Ground-state bootstrap of a soft mode with three components

On the whole of ℝ³, with ħ = 1, H = ½(p_x² + p_y² + p_z²) + V and
  V = −0.5(x² + y² + z²) + 0.25(x² + y² + z²)² + 0.5(x²y² + x²z² + y²z²) + 0.25x².
Bound the ground energy E₀ on both sides.

Bounds, including derived ones, are rounded outwards (lower ones down, upper ones up). Widths, growth factors and percentages come from the printed numbers, and keep two significant digits.

Expanded, V = 0.25x⁴ + x²y² + x²z² + 0.25y⁴ + y²z² + 0.25z⁴ − 0.25x² − 0.5y² − 0.5z². The ground state is invariant under z → −z, y → −y, x → −x and (y, z) → (z, y). The partial derivatives of V are
  V_x = x³ + 2xy² + 2xz² − 0.5x
  V_y = 2x²y + y³ + 2yz² − y
  V_z = 2x²z + 2y²z + z³ − z
Stationarity, ⟨[H, O]⟩ = 0, gives
  O = xp_x: ⟨p_x²⟩ = ⟨x⁴⟩ + 2⟨x²y²⟩ + 2⟨x²z²⟩ − 0.5⟨x²⟩
  O = yp_y: ⟨p_y²⟩ = 2⟨x²y²⟩ + ⟨y⁴⟩ + 2⟨y²z²⟩ − ⟨y²⟩
So E₀ = ⟨ε⟩, with ε = 0.75x⁴ + 3x²y² + 3x²z² + 0.75y⁴ + 3y²z² + 0.75z⁴ − 0.5x² − y² − z².

Every state has ⟨O†O⟩ ≥ 0, and the ground state also has ⟨O†[H, O]⟩ ≥ 0, as O cannot lower its energy. For O = ∂_x + W, with a polynomial W, these are ⟨P⟩ ≥ 0 and ⟨N⟩ ≥ 0, where
  P = xV_x + W² − W_x, N = ½V_xx − 2WV_x + 0.5|∇W|², and likewise in the other variables.

From below:
  O = ∂_x + 1.1x: P₁ = x⁴ + 2x²y² + 2x²z² + 0.71x² − 1.1
  O = ∂_y + 0.8y: P₂ = 2x²y² + y⁴ + 2y²z² − 0.36y² − 0.8
  O = ∂_z + 0.8z: P₃ = 2x²z² + 2y²z² + z⁴ − 0.36z² − 0.8
  ε − 0.5P₁ − 0.5P₂ − 0.5P₃ = 0.25x⁴ + x²y² + x²z² + 0.25y⁴ + y²z² + 0.25z⁴ − 0.855x² − 0.82y² − 0.82z² + 1.35
This equals 0.6 + 0.52x²y² + 0.52x²z² + 0.54y²z² + vᵀGv, where the positive pivots of G's Gaussian elimination show that it is a sum of squares:
  v = (z², y², x², 1), G = [0.25, 0.23, 0.24, −0.41; 0.23, 0.25, 0.24, −0.41; 0.24, 0.24, 0.25, −0.4275; −0.41, −0.41, −0.4275, 0.75], pivots ≈ 0.25, 0.038, 0.010, 0.019
Hence E₀ ≥ 0.6.

From above:
  O = ∂_x + 2.2x: N₄ = −4.4x⁴ − 8.8x²y² − 8.8x²z² + 3.7x² + y² + z² + 2.17
  O = ∂_y + 2.1y: N₅ = −8.4x²y² − 4.2y⁴ − 8.4y²z² + x² + 5.7y² + z² + 1.705
  O = ∂_z + 2.1z: N₆ = −8.4x²z² − 8.4y²z² − 4.2z⁴ + x² + y² + 5.7z² + 1.705
  −ε − 0.2N₄ − 0.2N₅ − 0.2N₆ = 0.13x⁴ + 0.44x²y² + 0.44x²z² + 0.09y⁴ + 0.36y²z² + 0.09z⁴ − 0.64x² − 0.54y² − 0.54z² − 1.116
This equals −1.95 + 0.228x²y² + 0.228x²z² + 0.181y²z² + vᵀGv:
  v = (z², y², x², 1), G = [0.09, 0.0895, 0.106, −0.27; 0.0895, 0.09, 0.106, −0.27; 0.106, 0.106, 0.13, −0.32; −0.27, −0.27, −0.32, 0.834], pivots ≈ 0.090, 0.0010, 0.0048, 0.021
Hence E₀ ≤ 1.95.

Give weight 1 to x, y and z and weight 2 to each momentum. Both conditions, for all O up to a total weight, and stationarity, for products of two such O, form a semidefinite program in the moments. Its least and greatest ⟨H⟩ bound E₀, and its duals are checked exactly. The width between the bounds is relative to the zero-point energy, E₀ − min V ≈ 1.47.

constraints | free moments | lower | upper | width | seconds
⟨V⟩ with position moments only | 6 | −0.2501 | none | — | 0.04
weight 2, without ⟨O†[H, O]⟩ ≥ 0 | 6 | 0.66 | none | — | 0.05
weight 2 (13 operators) | 6 | 0.66 | 1.89 | 0.84 | 0.08
weight 3 (32 operators) | 14 | 1.2158 | 1.306 | 0.061 | 0.2
weight 4 (71 operators) | 27 | 1.222838 | 1.2247 | 0.0013 | 0.4
weight 5 (140 operators) | 49 | 1.22289679 | 1.2229009 | 2.8×10⁻⁶ | 1
weight 6 (259 operators) | 81 | 1.22289711 | 1.22289716 | 3.4×10⁻⁸ | 5

Trial states give E₀ ≤ 1.253 (Hartree product) and E₀ ≤ 1.22289713 (24 oscillator states a variable). The bootstrap's upper bound passes the first at weight 4.

With constraints left out at weight 4, each bound's distance from the opposite end of the best interval, [1.22289711, 1.22289713], grows by the factor in brackets:

restriction | lower | upper
no O above weight 2 mixes three variables | 1.222808 (×1.5) | 1.2279 (×2.8)
⟨O†O⟩ only without momenta | 0.81 (×7000) | 1.40 (×98)
⟨O†[H, O]⟩ ≥ 0 only to weight 3, stationarity kept | 1.2158 (×120) | 1.306 (×46)
⟨O†O⟩ only to weight 3 | 1.2166 (×110) | 1.255 (×18)
no O of weight 4 acts on x | 1.2203 (×44) | 1.272 (×27)

The same constraints bound other means. The further columns are uncertified.

mean of | certified at weight 4 | a loose optimum at weight 2, without ⟨O†[H, O]⟩ ≥ 0 | Hartree product state
x² | [0.3577, 0.3599] | 0.46 | 0.35
y² | [0.4124, 0.4148] | 0.61 | 0.40
x²y² | [0.1306, 0.1318] | 0 within 10⁻⁴ | 0.14
y²z² | [0.1470, 0.1492] | 0 within 10⁻⁴ | 0.16
x⁴ | [0.3673, 0.3714] | 0.77 | 0.34
p_x² | [0.7140, 0.7159] | 0.54 | 0.72

The variance of x is at least 0.357, so the dipole sum rule makes its polarizability at least 4 × 0.357² ≥ 0.509. A Gaussian with variances 0.35, 0.39 and 0.39 gives E₀ ≤ 1.2658, above the best upper bound by 2.9% of the zero-point energy. The harmonic approximation min V + ½Σω, with min V ≈ −0.25 and ω ≈ 1, 1.22, 1.41, gives 1.565, which is provably too high.